Energy bounds for the spin-½ XXZ chain with bonds from the substitution A → AAB, B → BAA

An infinite chain has spins Sₙ of length ½ (ħ = 1). A bond of type A adds SˣₙSˣₙ₊₁ + SʸₙSʸₙ₊₁ + 2 SᶻₙSᶻₙ₊₁ to H, and one of type B adds 0.75 (SˣₙSˣₙ₊₁ + SʸₙSʸₙ₊₁) + 1.5 SᶻₙSᶻₙ₊₁. The letters are those of the infinite word that A → AAB, B → BAA generates. Bound the ground-state energy per site, e.

Bounds are rounded outwards (lower ones down, upper ones up). Gaps come from the printed bounds.

The word begins AABAABBAAAABAABBAABAAAAB. The letter counts transform by [[2, 2], [1, 1]], with leading eigenvalue 3, so A and B have frequencies 2/3 and 1/3. Counting longer words in the substituted ones gives theirs likewise. Share each term equally among the windows of three spins that hold it. H is the sum of the windows' operators, so e is at least the mean of their lowest levels.

bonds | frequency | operator | lowest level
AA | 5/12 | 0.5 (Sˣ₁Sˣ₂ + Sʸ₁Sʸ₂) + Sᶻ₁Sᶻ₂ + 0.5 (Sˣ₂Sˣ₃ + Sʸ₂Sʸ₃) + Sᶻ₂Sᶻ₃ | −(1 + √3)/4 ≈ −0.6830
AB | 1/4 | 0.5 (Sˣ₁Sˣ₂ + Sʸ₁Sʸ₂) + Sᶻ₁Sᶻ₂ + 0.375 (Sˣ₂Sˣ₃ + Sʸ₂Sʸ₃) + 0.75 Sᶻ₂Sᶻ₃ | −(7 + 3√17)/32 ≈ −0.6053
BA | 1/4 | 0.375 (Sˣ₁Sˣ₂ + Sʸ₁Sʸ₂) + 0.75 Sᶻ₁Sᶻ₂ + 0.5 (Sˣ₂Sˣ₃ + Sʸ₂Sʸ₃) + Sᶻ₂Sᶻ₃ | −(7 + 3√17)/32 ≈ −0.6053
BB | 1/12 | 0.375 (Sˣ₁Sˣ₂ + Sʸ₁Sʸ₂) + 0.75 Sᶻ₁Sᶻ₂ + 0.375 (Sˣ₂Sˣ₃ + Sʸ₂Sʸ₃) + 0.75 Sᶻ₂Sᶻ₃ | −(3 + 3√3)/16 ≈ −0.5123

So e ≥ −0.6300.

From above, cut the chain into blocks in symmetrized ground states, so that cut bonds average to zero. For example, open blocks have ground energies −1.000 for A, −0.750 for B, −2.186 for AAA, −1.964 for AAB, −2.103 for ABA and −1.869 for ABB. Optimized cuts give e ≤ −0.458 for blocks of up to 2 spins, −0.506 for 4, −0.526 for 6, −0.533 for 8, −0.539 for 10, −0.546 for 12 and −0.547 for 14. With up to six, the main blocks are AABAA (42% of the spins), AABBA (25%) and BAAAA (25%). After 6 substitutions A and B become blocks of 729 and 729 spins that tile the chain with the frequencies of A and B. On them, matrix-product states of bond dimension 16 have energies of at most −413.40 and −413.48, so the mean energy over the mean length gives e ≤ −0.567.

In the optimized lower bounds below, each window may pass to the next any operator on their common spins, which can beat the shares printed above. A gap is the distance to −0.567, as a fraction of |e| ≈ 0.567.

spins | words | equal shares | gap | optimized | gap | time
3 | 4 | −0.6300 | 11% | −0.630 | 11% | 0.1 s
4 | 6 | −0.670 | 18% | −0.628 | 11% | 0.4 s
5 | 9 | −0.609 | 7.4% | −0.591 | 4.2% | 0.8 s
6 | 12 | −0.625 | 10% | −0.590 | 4.1% | 3 s

Hence −0.590 ≤ e ≤ −0.567. The lower bound comes from the optimized windows of six spins in this table, by a separate certificate that is not printed.